Anderson's cluster bound for the Ising model in a tilted field on the infinite face-centred cubic lattice

Each site is bonded to its twelve nearest neighbours. With Pauli matrices, H = Σ J ZᵢZⱼ − Σ h Xᵢ − Σ b Zᵢ. Enclose the ground-state energy per site, e₀, for
  J = −1; h = 18; b = 1

Bounds are rounded outwards (lower ones down, upper ones up). Percentages come from the rounded numbers as printed.

The lattice contains an octahedron, with bonds 1–2, 1–3, 1–4, 1–5, 2–3, 2–5, 2–6, 3–4, 3–6, 4–5, 4–6, 5–6. Let K be the same model on this cluster, with J = −3; h = 18; b = 1. Its couplings total ΣJ = −36, Σh = 108, Σb = 6, which is what H has for 6 sites, counting half of each bond at a site. The lattice's symmetries reach every site and every bond, so all copies of K add up to a multiple of H. Hence e₀ is at least K's lowest level divided by that number of sites.

No off-diagonal element is positive, so by Perron–Frobenius some ground state is nonnegative and has every symmetry. Up to the site permutations (1 2 3 6 4 5), (1 6) and (1 2 6 4), the amplitudes (with their weights) are ψ₁ on ↑↑↑↑↑↑ (1), ψ₂ on ↓↑↑↑↑↑ (6), ψ₃ on ↓↓↑↑↑↑ (12), ψ₄ on ↓↑↑↑↑↓ (3), ψ₅ on ↓↓↓↑↑↑ (8), ψ₆ on ↓↓↑↓↑↑ (12), ψ₇ on ↓↓↓↓↑↑ (12), ψ₈ on ↓↓↑↓↑↓ (3), ψ₉ on ↓↓↓↓↓↑ (6), ψ₁₀ on ↓↓↓↓↓↓ (1). The weight w counts the configurations that share an amplitude. K is symmetric for the squared norm Σ wψ², and ⟨K⟩ = Σ wψ(Kψ)/Σ wψ². On the amplitudes, K acts as
  (Kψ)₁ = −42ψ₁ − 108ψ₂
  (Kψ)₂ = −18ψ₁ − 16ψ₂ − 72ψ₃ − 18ψ₄
  (Kψ)₃ = −36ψ₂ − 2ψ₃ − 36ψ₅ − 36ψ₆
  (Kψ)₄ = −36ψ₂ + 10ψ₄ − 72ψ₆
  (Kψ)₅ = −54ψ₃ − 54ψ₇
  (Kψ)₆ = −36ψ₃ − 18ψ₄ + 12ψ₆ − 36ψ₇ − 18ψ₈
  (Kψ)₇ = −36ψ₅ − 36ψ₆ + 2ψ₇ − 36ψ₉
  (Kψ)₈ = −72ψ₆ + 14ψ₈ − 36ψ₉
  (Kψ)₉ = −72ψ₇ − 18ψ₈ − 8ψ₉ − 18ψ₁₀
  (Kψ)₁₀ = −108ψ₉ − 30ψ₁₀
For any positive ψ, the lowest level is a weighted average of the entry-by-entry ratios Kψ/ψ, as the overlap of ψ with that nonnegative ground state shows. So the least ratio is a lower bound (Barta). ψ = (96, 61, 46, 40, 42, 36, 39, 34, 44, 59) gives Kψ = (−10620, −6736, −5096, −4388, −4590, −3960, −4314, −3700, −4834, −6522), so e₀ ≥ (−2548/23)/6 = −1274/69 ≥ −18.4638.

For an upper bound, give every site the unnormalized amplitudes (5, 4) on ↑, ↓, with ⟨Z⟩ = 9/41 and ⟨X⟩ = 40/41. With 6 bonds per site, e₀ ≤ −6·(9/41)·(9/41) − 18·(40/41) − 9/41 ≤ −18.0696.

Hence −18.4638 ≤ e₀ ≤ −18.0696, a gap of 2.2% of the trial energy's depth below the spectrum's mean (at 0).